Order of two Bloch levels at k = (1/2, 0, 1/2) in a body-centred tetragonal lattice with space group I4/mmm

A particle in the infinite continuum has H = −∇² + V, with

V = 2.5 C₁ + 2 C₂
C₁ = cos x cos y
C₂ = cos 2x cos y cos z + cos x cos 2y cos z

The coordinates are the phases bᵢ·r of the conventional cell's reciprocal basis, so ∇² = ∂x² + ∂y² + 0.75∂z², with energies in units of ħ²b₁²/2m. Reciprocal vectors G = (h, j, l) have integer entries with h + j + l even, and |G|² = h² + j² + 0.75l².

At Bloch vector k = (1/2, 0, 1/2), sector A is even under (x, y, z) → (x, −y, z), and odd under (−x, −y, −z). Sector B is even under (−x, −y, −z) and (x, −y, z). Bound their lowest levels, E_A and E_B, and Δ = E_B − E_A.

Bounds and percentage ranges are rounded outwards (lower limits down, upper ones up), and each term in a sum's upper bound is rounded up. Percentages and bounds on Δ come from the printed numbers.

Term by term V ≥ −(2.5×1 + 2×2) = −6.5, and subdividing the cell proves V ≥ v = −3.27.

Sector A has symmetrized waves of kinetic energy 0.4375, 1.4375, 1.9375, …, of which ten are needed.

function | kinetic energy t | mean square
f₁ = sin(x/2 + z/2) | 0.4375 | 1/2
f₂ = sin(x/2 − z/2) cos y | 1.4375 | 1/4
f₃ = sin(3x/2 + z/2) cos y | 3.4375 | 1/4
f₄ = sin(x/2 + z/2) cos 2y | 4.4375 | 1/4
f₅ = sin(3x/2 − 3z/2) cos y | 4.9375 | 1/4
f₆ = sin(x/2 − 3z/2) cos 2y | 5.9375 | 1/4
f₇ = sin(3x/2 − z/2) cos 2y | 6.4375 | 1/4
f₈ = sin(5x/2 − z/2) cos y | 7.4375 | 1/4
f₉ = sin(3x/2 + 3z/2) cos 2y | 7.9375 | 1/4
f₁₀ = sin(5x/2 + 3z/2) cos y | 8.9375 | 1/4

C₁f₁ = −(1/2) f₂ + (1/2) f₃
C₂f₁ = −(1/4) f₃ − (1/4) f₄ − (1/4) f₅ − (1/4) f₆ + (1/4) f₇ + (1/4) f₈ + (1/4) f₉ + (1/4) f₁₀
Vf₁ = −1.25 f₂ + 0.75 f₃ − 0.5 f₄ − 0.5 f₅ − 0.5 f₆ + 0.5 f₇ + 0.5 f₈ + 0.5 f₉ + 0.5 f₁₀

So f₁ has energy θ = 0.4375, and squared couplings (after normalization) w₂ = 1.25²/2 = 0.78125, w₃ = 0.75²/2 = 0.28125, w₄ = 0.5²/2 = 0.125, w₅ = 0.5²/2 = 0.125, w₆ = 0.5²/2 = 0.125, w₇ = 0.5²/2 = 0.125, w₈ = 0.5²/2 = 0.125, w₉ = 0.5²/2 = 0.125 and w₁₀ = 0.5²/2 = 0.125. W = V − v is nonnegative with mean 3.27 in f₁, so Cauchy–Schwarz gives W ≥ |Wf₁⟩⟨Wf₁|/⟨f₁, Wf₁⟩ (Aronszajn). This rank-one term lifts the lowest level of −∇² + v from −2.8325 to at least E, for any E between that and the next level, −1.8325, at which Σ w/(t + v − E) ≤ 3.27²/(E + 2.8325) − 3.27. At E = −1.93 the left side is 0.78125/0.0975 + 0.28125/2.0975 + 0.125/3.0975 + 0.125/3.5975 + 0.125/4.5975 + 0.125/5.0975 + 0.125/6.0975 + 0.125/6.5975 + 0.125/7.5975 ≤ 8.013 + 0.135 + 0.041 + 0.035 + 0.028 + 0.025 + 0.021 + 0.019 + 0.017 = 8.334 and the right is at least 8.578, so E_A ≥ −1.93. V averages −0.25 in f₂, so f₁ + u f₂ has energy (0.4375 − 1.25 u + 0.59375 u²)/(1 + 0.5 u²), and u = 0.94 gives E_A ≤ −0.14.

Sector B starts at t = 0.4375, 1.4375, 1.9375, …, of which ten are needed.

function | t | mean square
g₁ = cos(x/2 + z/2) | 0.4375 | 1/2
g₂ = cos(x/2 − z/2) cos y | 1.4375 | 1/4
g₃ = cos(3x/2 + z/2) cos y | 3.4375 | 1/4
g₄ = cos(x/2 + z/2) cos 2y | 4.4375 | 1/4
g₅ = cos(3x/2 − 3z/2) cos y | 4.9375 | 1/4
g₆ = cos(x/2 − 3z/2) cos 2y | 5.9375 | 1/4
g₇ = cos(3x/2 − z/2) cos 2y | 6.4375 | 1/4
g₈ = cos(5x/2 − z/2) cos y | 7.4375 | 1/4
g₉ = cos(3x/2 + 3z/2) cos 2y | 7.9375 | 1/4
g₁₀ = cos(5x/2 + 3z/2) cos y | 8.9375 | 1/4

C₁g₁ = (1/2) g₂ + (1/2) g₃
C₂g₁ = (1/4) g₃ + (1/4) g₄ + (1/4) g₅ + (1/4) g₆ + (1/4) g₇ + (1/4) g₈ + (1/4) g₉ + (1/4) g₁₀
Vg₁ = 1.25 g₂ + 1.75 g₃ + 0.5 g₄ + 0.5 g₅ + 0.5 g₆ + 0.5 g₇ + 0.5 g₈ + 0.5 g₉ + 0.5 g₁₀

Here θ = 0.4375, and w₂ = 1.25²/2 = 0.78125, w₃ = 1.75²/2 = 1.53125, w₄ = 0.5²/2 = 0.125, w₅ = 0.5²/2 = 0.125, w₆ = 0.5²/2 = 0.125, w₇ = 0.5²/2 = 0.125, w₈ = 0.5²/2 = 0.125, w₉ = 0.5²/2 = 0.125 and w₁₀ = 0.5²/2 = 0.125. Now W has mean 3.27, and E = −1.94 lies between −2.8325 and −1.8325. The sum is 0.78125/0.1075 + 1.53125/2.1075 + 0.125/3.1075 + 0.125/3.6075 + 0.125/4.6075 + 0.125/5.1075 + 0.125/6.1075 + 0.125/6.6075 + 0.125/7.6075 ≤ 7.268 + 0.727 + 0.041 + 0.035 + 0.028 + 0.025 + 0.021 + 0.019 + 0.017 = 8.181, against 3.27²/0.8925 − 3.27 ≥ 8.71, so E_B ≥ −1.94. V averages 0.25 in g₂, so g₁ + u g₂ has energy (0.4375 + 1.25 u + 0.84375 u²)/(1 + 0.5 u²), and u = −0.73 gives E_B ≤ −0.02.

So far −1.8 ≤ Δ ≤ 1.91, which leaves the order open. Now let P project on a sector's n functions of least kinetic energy, listed above or not. Ritz's upper bound ignores the rest. Schur's lower bound keeps the couplings to them, but lowers V to −3.27 among them. Aronszajn's lowers W = V + 3.27 ≥ 0 to WP(PWP)⁻¹PW, and also bounds the second level, which Temple's inequality needs.

sector | n | Ritz (upper) | Schur | Aronszajn | Temple | (upper − best lower)/splitting | time
A | 1 | 0.44 | −2.18 | −1.93 | no bound | 2.0×10⁴% | 4 ms
A | 3 | −0.14 | −1.17 | −0.98 | no bound | 6948% | 4 ms
A | 7 | −0.28 | −0.73 | −0.64 | −1.59 | 2978% | 4 ms
A | 16 | −0.448 | −0.506 | −0.501 | −0.724 | 438% | 5 ms
A | 37 | −0.4840 | −0.4877 | −0.4875 | −0.5169 | 29% | 8 ms
A | 82 | −0.486851 | −0.486929 | −0.486927 | −0.488130 | 0.63% | 18 ms
A | 182 | −0.48691982 | −0.48692005 | −0.48692005 | −0.48692634 | 0.0019% | 63 ms
B | 1 | 0.44 | −2.25 | −1.94 | no bound | 2.0×10⁴% | 3 ms
B | 3 | −0.02 | −1.51 | −1.13 | no bound | 9181% | 4 ms
B | 7 | −0.39 | −0.58 | −0.56 | −1.28 | 1406% | 5 ms
B | 16 | −0.464 | −0.516 | −0.511 | −0.755 | 389% | 6 ms
B | 37 | −0.4960 | −0.4998 | −0.4996 | −0.5345 | 30% | 7 ms
B | 82 | −0.498946 | −0.499018 | −0.499017 | −0.500322 | 0.59% | 18 ms
B | 182 | −0.49900930 | −0.49900960 | −0.49900960 | −0.49901921 | 0.0025% | 57 ms
B | 354 | −0.49900957 | −0.49900958 | −0.49900960 | −0.49900960 | 8.3×10⁻⁵% | 0.2 s

Hence −0.01208976 ≤ Δ ≤ −0.01208952, and B is lower. The table's percentages take the splitting as 0.01208964. Among all the levels at this k (uncertified), E_A is band 2 and E_B is band 1.

First-order perturbation theory gives Δ = 0, missing the splitting. Second order gives 0.4375 − 0.78125/1 − 0.28125/3 − 0.125/4 − 0.125/4.5 − 0.125/5.5 − 0.125/6 − 0.125/7 − 0.125/7.5 − 0.125/8.5 ≈ −0.589318 for A, which is provably too low, by about 847% of |Δ|. For B it gives 0.4375 − 0.78125/1 − 1.53125/3 − 0.125/4 − 0.125/4.5 − 0.125/5.5 − 0.125/6 − 0.125/7 − 0.125/7.5 − 0.125/8.5 ≈ −1.005985, which is provably too low, by 4193% to 4194% of |Δ|.

Against E_A ≈ −0.487, at n = 7 the Ritz value, −0.283, is 0.204 too high and the Schur bound, −0.722, is 0.235 too low. The omitted part of the state has mean kinetic energy 5.4 and mean potential −0.5 (uncertified), where the bound assumes −3.27. Giving every omitted function the least of their kinetic energies, 4.4375, makes the Schur bound −0.890, which multiplies its error by 1.7. Using the floor −6.5 instead makes the Schur bound −2.440, which multiplies its error by 8.3.